Josephson array at offset charge 1/2 on the anisotropic triangular lattice: moment bootstrap

On the infinite anisotropic triangular lattice (parallel chains, joined by zigzag bonds), each site has a phase θ and an integer charge n = −i∂/∂θ. A site has 2 chain bonds and 4 zigzag bonds. With ν = n − 1/2 and θ_ij = θ_i − θ_j,
H = ½ Σ ν_i² − (1/8) Σ_chain cos θ_ij − ¼ Σ_zigzag cos θ_ij.
Bound the ground-state energy per site, e.

Bounds and proved ranges are rounded outwards (lower ends down, upper ends up). Gaps come from the rounded bounds.

A first lower bound is an uncertainty relation. Let C + iS = (1/8) Σ_chain exp i(θ − θ_j) + ¼ Σ_zigzag exp i(θ − θ_j) around a site, so that C² + S² ≤ 25/16. For A = ν − i(1/2)S, A†A ≥ 0 reads ν² ≥ ½C − ¼S². A site's energy is at least ½ν² − ½C ≥ (1/8)C² − ¼C − 25/128, so e ≥ −41/128. Using instead ν² ≥ 1/4 and C ≤ 5/4 gives −1/2.

Trial states give the upper bounds −0.1293 from a mean-field product with ⟨n⟩ = 0.50 and |⟨exp iθ⟩| = 0.73; −0.1347 from a product of clusters of 4 sites.

The bootstrap works with the moments of a large periodic lattice's ground state, which stays a ground state when averaged over the space group, complex conjugation, the global phase and (θ, ν) → (−θ, −ν). Let 1 be a neighbour of site 0 across a chain bond and 2 be a neighbour across a zigzag bond, with a prime for another such neighbour, and average over the choices. Products are Weyl-ordered. Then
e = ½⟨ν²⟩ − (1/8)⟨cos(θ₀ − θ₁)⟩ − ½⟨cos(θ₀ − θ₂)⟩.
Minimizing this under constraints that the ground state obeys gives a lower bound. For any operators O, the matrix ⟨O†O′⟩ is positive (positivity), and ⟨[H, O]⟩ = 0 (stationarity). As no O can lower the energy, the matrix G(O, O′) = ½⟨O†[H, O′] + O′†[H, O]⟩ is positive too (stability). For example,
⟨[H, ν₀ exp i(θ₀ − θ₁)]⟩ = −1/16 − (1/16)⟨cos(θ₁ − θ₁′)⟩ − ½⟨cos(θ₁ − θ₂)⟩ − ⟨ν₀ν₁ cos(θ₀ − θ₁)⟩ + ⟨ν₀² cos(θ₀ − θ₁)⟩ + (1/16)⟨cos(2θ₀ − 2θ₁)⟩ + (1/16)⟨cos(2θ₀ − θ₁ − θ₁′)⟩ + ½⟨cos(2θ₀ − θ₁ − θ₂)⟩ = 0
⟨[H, ν₀ exp i(θ₀ − θ₂)]⟩ = −1/8 − (1/8)⟨cos(θ₁ − θ₂)⟩ − (3/8)⟨cos(θ₂ − θ₂′)⟩ − ⟨ν₀ν₂ cos(θ₀ − θ₂)⟩ + ⟨ν₀² cos(θ₀ − θ₂)⟩ + (1/8)⟨cos(2θ₀ − 2θ₂)⟩ + (1/8)⟨cos(2θ₀ − θ₁ − θ₂)⟩ + (3/8)⟨cos(2θ₀ − θ₂ − θ₂′)⟩ = 0
G(ν, ν) = (1/8)⟨cos(θ₀ − θ₁)⟩ + ½⟨cos(θ₀ − θ₂)⟩
G(exp(iθ), exp(iθ)) = 1/2
G(ν exp(iθ), ν exp(iθ)) = 1/8 + (3/2)⟨ν²⟩ + (1/8)⟨cos(θ₀ − θ₁)⟩ + ½⟨cos(θ₀ − θ₂)⟩
G(exp(iθ), ν exp(iθ)) = 1/4 + ⟨ν²⟩

The first rung is positivity for the operators 1, ν₀, and ν_j and exp ±iθ_0j for the 6 neighbours j of site 0. Later rungs add stationarity and stability, which grow with the moments in use, and these groups of operators (not counting any that the first rung has):
phases (19 operators): exp iθ within two steps
two-step (54 operators): exp iθ_ik for two-step paths ijk that contain site 0
doubles (12 operators): exp 2iθ_ij on bonds at site 0
kicks (38 operators): exp iθ_i times 1, ν_i, ν_j or exp iθ_ij on the same bonds
currents (24 operators): ν_i exp ±iθ_ij there
integers: ⟨O†N(N − 1)O′⟩ is positive for phase factors O, as N = n₀ or n₀ + n_j is a whole number
Each dual certificate is checked in interval arithmetic. Its residual is controlled by a priori bounds from ⟨ν²⟩ ≤ 1.6, which holds because e is at most the energy of n = 0.

Each row keeps the earlier constraints. Where there was a choice, the first column shows the gap that each candidate would leave, and the best was taken. Gaps to −0.1347 are relative to the best trial state's gain over the state n = 0, which is 1/8 + 0.1347 = 0.2597.
gap if added | added | moments | largest matrix | e ≥ | gap | seconds (other candidates excluded)
– | first rung | 21 | 20 | −0.2442 | 42% | 0.02
phases 42%, two-step 34%, doubles 29%, kicks 22%, currents 23%, integers 42%, stationarity 42%, stability 42% | kicks | 72 | 38 | −0.1924 | 22% | 0.04
phases 21%, two-step 22%, doubles 22%, currents 22%, integers 22%, stationarity 22%, stability 22% | phases | 106 | 50 | −0.1896 | 21% | 0.05
two-step 21%, doubles 21%, currents 21%, integers 21%, stationarity 21%, stability 21% | stationarity | 106 | 50 | −0.1887 | 21% | 0.05
two-step 21%, doubles 21%, currents 20%, integers 21%, stability 20% | currents | 130 | 50 | −0.1862 | 20% | 0.06
two-step 18%, doubles 19%, integers 16%, stability 17% | integers | 221 | 50 | −0.1769 | 16% | 0.09
two-step 14%, doubles 16%, stability 15% | two-step | 978 | 98 | −0.1713 | 14% | 0.8
doubles 13%, stability 14% | doubles | 1035 | 110 | −0.1697 | 13% | 1
– | stability | 1579 | 110 | −0.1694 | 13% | 8
The last rung has 99 stationarity equations. Its gap is 17% without currents, 15% without integers, 15% without two-step, 14% without doubles, 14% without stationarity and still 13% without any one of stability, phases or kicks.

Some optimal moments of the first and last rungs follow. They are uncertified, and quantities at an optimum use their unrounded values. Extremizing a moment on the last rung, with the energy held below the best trial state's, proves a range for it. A dash marks a first-rung moment that isn't in e, or a range that wasn't calculated.
moment | first rung | last rung | proved range
⟨ν²⟩ | 0.25 | 0.39 | 0.32 to 0.51
⟨cos(θ₀ − θ₁)⟩ | 0.58 | 0.57 | 0.37 to 0.63
⟨cos(θ₀ − θ₂)⟩ | 0.60 | 0.58 | 0.47 to 0.63
⟨ν₀ν₁⟩ | – | −0.041 | –
⟨cos(2θ₀ − 2θ₁)⟩ | – | 0.100 | –
At the last optimum, G(exp(iθ), ν exp(iθ))² ≤ G(exp(iθ), exp(iθ)) G(ν exp(iθ), ν exp(iθ)) reads 0.638² ≤ 0.500 × 1.07. In all, −0.1694 ≤ e ≤ −0.1347. Fitted to the last rung's moments, the operator A ≈ ν₀ − 0.2i Σ_chain sin θ_0j − 0.26i Σ_zigzag sin θ_0j + 0.056i Σ_chain sin 2θ_0j + 0.06i Σ_zigzag sin 2θ_0j has ⟨A†A⟩ = 0.010 before rounding, against 0.39 for its first term alone, so its square is a nearly tight constraint.

With kicks, phases, stationarity, currents and integers added, at other Josephson couplings:
factor | e ≥ | trial state's e | ⟨ν²⟩
1/4 | 0.067 | 0.078 | 0.249 to 0.305
1/2 | −0.005 | 0.018 | 0.25 to 0.39
2 | −0.584 | −0.533 | 0.50 to 0.79
4 | −1.519 | −1.444 | 0.81 to 1.19